Density-matrix bounds for H₂AsSeH as its As–H bonds stretch, (8e, 8o)

The model geometry is Cs, with these bond lengths in Å: As–Se 2.38; As–H1, As–H2 1.52; Se–H3 1.47. Angles: H1–As–Se 95°, H3–Se–As 92°. Dihedral: H1–As–Se–H3 134°. From there As–H1 and As–H2 are set to r = 1.3, 1.52, 1.8, 2.2, 2.6, 3 and 3.8 Å, the pieces moving rigidly. At each point H is the Coulomb Hamiltonian of 8 electrons in the 8 natural orbitals of a ¹A′ CASSCF/cc-pVDZ solution, with 31 inner orbitals (22 a′, 9 a″) kept full. This finite model is defined by its integrals in double precision, and its lower bounds say nothing about the continuum.

Orbitals at 1.52 Å (Cs labels; main atomic weights):
1 (a′): σ(As–H); As 4p 48%, H1/H2 1s 37%
2 (a′): σ(Se–H3); Se 4p 54%, H3 1s 34%
3 (a″): σ(As–H); H1/H2 1s 54%, As 4p 43%
4 (a′): σ(As–Se); Se 4p 53%, As 4p 35%
5 (a′): σ*(As–Se); Se 4p 43%, As 4p 40%
6 (a′): σ*(Se–H3); H3 1s 31%, Se 4p 23%, H1/H2 1s 18%
7 (a″): σ*(As–H); As 4p 51%, H1/H2 1s 45%
8 (a′): σ*(As–H, Se–H); H1/H2 1s 31%, As 4p 31%, Se 4p 13%

E(r) is H's lowest singlet eigenvalue, in millihartree (mEh) from −4635.734 hartree. The correlation energy will mean its depth below the restricted Hartree–Fock solution of H that is reached from Φ, the closed-shell determinant of these orbitals with most weight in that state. How do the lower bounds hold up along this path, and do MP2 or coupled cluster fall below them?

Energy bounds are rounded outwards (lower ones down, upper ones up), and MP2, CCSD and CCSD(T) energies towards E. The bounds' gaps, and the percentages that follow, come from the printed numbers.

⟨H⟩ is linear in the one- and two-electron density matrices (the moments), so its minimum under conditions that every state obeys is a lower bound, here certified in interval arithmetic. The minimizing moments are called the optimum. With annihilators a, occupations n = a†a and their total N, ⟨B†B⟩ ≥ 0 for any linear combination B of monomials aa (D), a†a† (Q) or a†a (G). For aaa (T1) or a†aa (T2), the three-electron terms cancel in ⟨B†B + BB†⟩ ≥ 0. The moments are spin-invariant, and obey the sum rules ⟨X(N − 8)⟩ = ⟨XS_z⟩ = 0 for X = 1 or a†a.

Full CI gives the trial state Ψ (¹A′), which is numerically exact, so the gaps below are the lower bounds' own slack.
r | natural occupations | weight of Φ | correlation energy | E ≤
1.3 Å | 1.99 1.98 1.97 1.96 0.04 0.03 0.02 0.01 | 0.95 | 55.3 | −9.053
1.52 Å | 1.98 1.97 1.97 1.96 0.04 0.03 0.03 0.02 | 0.94 | 63.1 | −63.095
1.8 Å | 1.97 1.96 1.95 1.94 0.06 0.05 0.04 0.03 | 0.91 | 78.6 | −36.703
2.2 Å | 1.97 1.96 1.86 1.84 0.16 0.15 0.04 0.03 | 0.83 | 113 | 37.488
2.6 Å | 1.97 1.96 1.68 1.66 0.34 0.32 0.04 0.03 | 0.67 | 165 | 92.734
3 Å | 1.97 1.96 1.43 1.43 0.58 0.56 0.04 0.03 | 0.48 | 230 | 119.726
3.8 Å | 1.97 1.96 1.13 1.13 0.87 0.87 0.04 0.03 | 0.26 | 328 | 131.859

Lower bounds, with each gap as a share of the correlation energy:
r | DQ | DQG | DQG+T1 | DQG+T1+T2
1.3 Å | −80.1 (128%) | −13.57 (8.2%) | −9.671 (1.1%) | −9.075 (0.040%)
1.52 Å | −174.0 (176%) | −67.55 (7.1%) | −63.712 (0.98%) | −63.125 (0.048%)
1.8 Å | −230.8 (247%) | −41.62 (6.3%) | −37.502 (1.0%) | −36.759 (0.071%)
2.2 Å | −275 (277%) | 31.47 (5.3%) | 36.152 (1.2%) | 37.345 (0.13%)
2.6 Å | −317 (248%) | 84.94 (4.7%) | 90.896 (1.1%) | 92.467 (0.16%)
3 Å | −337 (199%) | 111.05 (3.8%) | 118.059 (0.72%) | 119.446 (0.12%)
3.8 Å | −362 (151%) | 125.92 (1.8%) | 130.971 (0.27%) | 131.721 (0.042%)
mean seconds | 0.1 | 0.2 | 0.5 | 4.1

Next is the DQG optimum, uncertified. An eigenvalue is the least value of a condition's mean square over B with coefficients of norm 1 (– if above −10⁻⁵).
r | DQG gap | largest difference from Ψ's occupations | T1 eigenvalue | T2 eigenvalue | gap closed by T1
1.3 Å | 4.517 | 0.0038 | −0.0040 | −0.0075 | 86%
1.52 Å | 4.455 | 0.0039 | −0.0042 | −0.0098 | 86%
1.8 Å | 4.917 | 0.0067 | −0.0063 | −0.011 | 84%
2.2 Å | 6.018 | 0.0097 | −0.014 | −0.021 | 78%
2.6 Å | 7.794 | 0.019 | −0.033 | −0.052 | 76%
3 Å | 8.676 | 0.016 | −0.051 | −0.084 | 81%
3.8 Å | 5.939 | 0.033 | −0.074 | −0.12 | 85%

At 1.52 Å, Ψ has the leading weights |22220000⟩ 0.943, |22202000⟩ 0.011, |12120011⟩ 0.0057 (digits are occupations of that point's natural orbitals, in order). The DQG optimum violates T2, for example on orbitals 1, 3 [σ(As–H)], 6 [σ*(Se–H3)], 7 [σ*(As–H)] and 8 [σ*(As–H, Se–H)]. Take B₁ = a†₁↓a₆↑a₃↑, B₂ = a†₁↓a₈↑a₃↑ and B₃ = a†₃↓a₇↑a₃↑ (braces are anticommutators).
rounded mean of | Ψ | DQG
{B₁†, B₁} = (1−n₁↓)n₃↑n₆↑ + n₁↓(1−n₃↑)(1−n₆↑) = n₁↓ − n₁↓n₃↑ − n₁↓n₆↑ + n₃↑n₆↑ | 0.0105 | 0.0116
{B₂†, B₂} = (1−n₁↓)n₃↑n₈↑ + n₁↓(1−n₃↑)(1−n₈↑) | 0.0100 | 0.0110
{B₃†, B₃} = n₃↑(1−n₃↓)n₇↑ + (1−n₃↑)n₃↓(1−n₇↑) | 0.0061 | 0.0036
{B₁†, B₂} = [(1−n₁↓)n₃↑ − n₁↓(1−n₃↑)]a†₆↑a₈↑ = −(n₁↓ − n₃↑)a†₆↑a₈↑ | 0.0006 | 0.0002
{B₁†, B₃} = −[n₃↑ + (1−n₃↑)]a†₃↓a†₆↑a₇↑a₁↓ = −a†₃↓a†₆↑a₇↑a₁↓ | −0.0041 | −0.0047
{B₂†, B₃} = −[n₃↑ + (1−n₃↑)]a†₃↓a†₈↑a₇↑a₁↓ = −a†₃↓a†₈↑a₇↑a₁↓ | 0.0054 | 0.0057
For B = B₁ − B₂ + 2B₃, the last column gives ⟨B†B + BB†⟩ = 0.0116 + 0.0110 + 4×0.0036 − 2×0.0002 − 4×0.0047 − 4×0.0057 = −0.0050, against 0.0057 in Ψ. Alone, this 3×3 block gives E ≥ −67.52, closing 0.7% of the gap.

That optimum also violates T1, for example on orbitals 3 [σ(As–H)], 6 [σ*(Se–H3)], 7 [σ*(As–H)] and 8 [σ*(As–H, Se–H)]. Take B₁ = a₇↑a₆↑a₃↑ and B₂ = a₈↑a₇↑a₃↑.
rounded mean of | Ψ | DQG
{B₁†, B₁} = n₃↑n₆↑n₇↑ + (1−n₃↑)(1−n₆↑)(1−n₇↑) = 1 − n₃↑ − n₆↑ − n₇↑ + n₃↑n₆↑ + n₃↑n₇↑ + n₆↑n₇↑ | 0.0041 | 0.0034
{B₂†, B₂} = n₃↑n₇↑n₈↑ + (1−n₃↑)(1−n₇↑)(1−n₈↑) | 0.0023 | 0.0015
{B₁†, B₂} = −[n₃↑n₇↑ − (1−n₃↑)(1−n₇↑)]a†₆↑a₈↑ = (1 − n₃↑ − n₇↑)a†₆↑a₈↑ | −0.0029 | −0.0029
In the last column the cross term's size exceeds the Cauchy–Schwarz limit √(0.0034×0.0015) = 0.0023. For B = B₁ + B₂, ⟨B†B + BB†⟩ = 0.0034 + 0.0015 − 2×0.0029 = −0.0009, against 0.0006 in Ψ. Alone, this 2×2 block gains next to nothing.

At 3 Å, where the DQG gap is largest in mEh, Ψ has the leading weights |22220000⟩ 0.480, |22111100⟩ 0.189, |22022000⟩ 0.106. The DQG optimum violates T1, for example on orbitals 4 [σ(As–H)] and 5, 6 [σ*(As–H)]. Take B₁ = a₅↓a₅↑a₄↑ and B₂ = a₆↓a₆↑a₄↑.
rounded mean of | Ψ | DQG
{B₁†, B₁} = n₄↑n₅↑n₅↓ + (1−n₄↑)(1−n₅↑)(1−n₅↓) = 1 − n₄↑ − n₅↑ − n₅↓ + n₄↑n₅↑ + n₄↑n₅↓ + n₅↑n₅↓ | 0.218 | 0.195
{B₂†, B₂} = n₄↑n₆↑n₆↓ + (1−n₄↑)(1−n₆↑)(1−n₆↓) | 0.020 | 0.000
{B₁†, B₂} = [n₄↑ + (1−n₄↑)]a†₅↑a†₅↓a₆↓a₆↑ = a†₅↑a†₅↓a₆↓a₆↑ | 0.064 | 0.087
In the last column B₂ has a mean square of about zero, which by Cauchy–Schwarz leaves no room for such a cross term. For B = B₁ − 2B₂, ⟨B†B + BB†⟩ = 0.195 + 4×0.000 − 4×0.087 = −0.153, against 0.042 in Ψ. Alone, this 2×2 block gives E ≥ 111.89, closing 9.7% of the gap.

That optimum also violates T2, for example on orbitals 4 [σ(As–H)] and 5, 6 [σ*(As–H)]. Take B₁ = a†₆↓a₅↑a₄↑ and B₂ = a†₅↓a₆↑a₄↑.
rounded mean of | Ψ | DQG
{B₁†, B₁} = n₄↑n₅↑(1−n₆↓) + (1−n₄↑)(1−n₅↑)n₆↓ = n₆↓ + n₄↑n₅↑ − n₄↑n₆↓ − n₅↑n₆↓ | 0.219 | 0.199
{B₂†, B₂} = n₄↑(1−n₅↓)n₆↑ + (1−n₄↑)n₅↓(1−n₆↑) | 0.020 | −0.001
{B₁†, B₂} = −[n₄↑ + (1−n₄↑)]a†₅↑a†₅↓a₆↓a₆↑ = −a†₅↑a†₅↓a₆↓a₆↑ | −0.064 | −0.087
The last column's −0.001 for B₂ is already impossible, and the cross term makes it worse. For B = B₁ + 2B₂, ⟨B†B + BB†⟩ = 0.199 − 4×0.001 − 4×0.087 = −0.153, against 0.043 in Ψ. Alone, this 2×2 block gives E ≥ 111.89, closing 9.7% of the gap.

At 3.8 Å, Ψ has the leading weights |22220000⟩ 0.257, |22111100⟩ 0.234, |22202000⟩ 0.170. The DQG optimum violates T2, for example on orbitals 3 [σ(As–H)] and 5, 6 [σ*(As–H)]. Take B₁ = a†₆↓a₅↑a₃↑ and B₂ = a†₅↓a₆↑a₃↑.
rounded mean of | Ψ | DQG
{B₁†, B₁} = n₃↑n₅↑(1−n₆↓) + (1−n₃↑)(1−n₅↑)n₆↓ = n₆↓ + n₃↑n₅↑ − n₃↑n₆↓ − n₅↑n₆↓ | 0.353 | 0.242
{B₂†, B₂} = n₃↑(1−n₅↓)n₆↑ + (1−n₃↑)n₅↓(1−n₆↑) | 0.002 | 0.000
{B₁†, B₂} = −[n₃↑ + (1−n₃↑)]a†₅↑a†₅↓a₆↓a₆↑ = −a†₅↑a†₅↓a₆↓a₆↑ | −0.014 | −0.117
In the last column B₂ has a mean square of about zero, which by Cauchy–Schwarz leaves no room for such a cross term. For B = B₁ + 2B₂, ⟨B†B + BB†⟩ = 0.242 + 4×0.000 − 4×0.117 = −0.226, against 0.305 in Ψ. Alone, this 2×2 block, the better of two tried, gives E ≥ 126.13, closing 3.5% of the gap.

MP2, CCSD (iterated from the CISD amplitudes) and CCSD(T) are floating-point values for the same H, on the restricted Hartree–Fock solution that Φ relaxes to. A value below a lower bound is marked with the first rung that shows it. A – means that the method was not run, the reference being too poor, or did not converge. A ? means that the printed bounds do not decide. Unmarked values lie above E.
r | HOMO–LUMO gap (hartree) | MP2 | CCSD | CCSD(T)
1.3 Å | 0.61 | 10.1 | −9.001 | −9.035
1.52 Å | 0.61 | −40.3 | −63.016 | −63.066
1.8 Å | 0.61 | −6.4 | −36.542 | −36.641
2.2 Å | 0.47 | 85.8 | 37.85 | 37.569
2.6 Å | 0.34 | 167.8 | 92.553 ? | 91.72 < DQG+T1+T2
3 Å | 0.25 | 224.0 | 113.4 < DQG+T1 | 110.0 < DQG
3.8 Å | 0.12 | 227.5 | – | –
CCSD(T) is below this H's exact energy at 2.6 Å and 3 Å, at 3 Å by at least 119.446 − 110.0 = 9.446 mEh (4.1% of the correlation energy). CCSD is below this H's exact energy at 3 Å, by at least 119.446 − 113.4 = 6.046 mEh (2.6% of the correlation energy).

One point's lower bound and another's upper bound enclose E(3.8 Å) − E(1.52 Å), which the trial energies put at 194.954.
conditions | at least | at most | width over that
DQG | 125.92 − (−63.095) = 189.015 | 131.859 − (−67.55) = 199.409 | 5.3%
DQG+T1 | 130.971 − (−63.095) = 194.066 | 131.859 − (−63.712) = 195.571 | 0.77%
DQG+T1+T2 | 131.721 − (−63.095) = 194.816 | 131.859 − (−63.125) = 194.984 | 0.086%
DQG proves that 1.52 Å is the lowest of these points in this orbital space, whereas DQ cannot rule out 1.3 Å, 1.8 Å, 2.2 Å, 2.6 Å, 3 Å or 3.8 Å.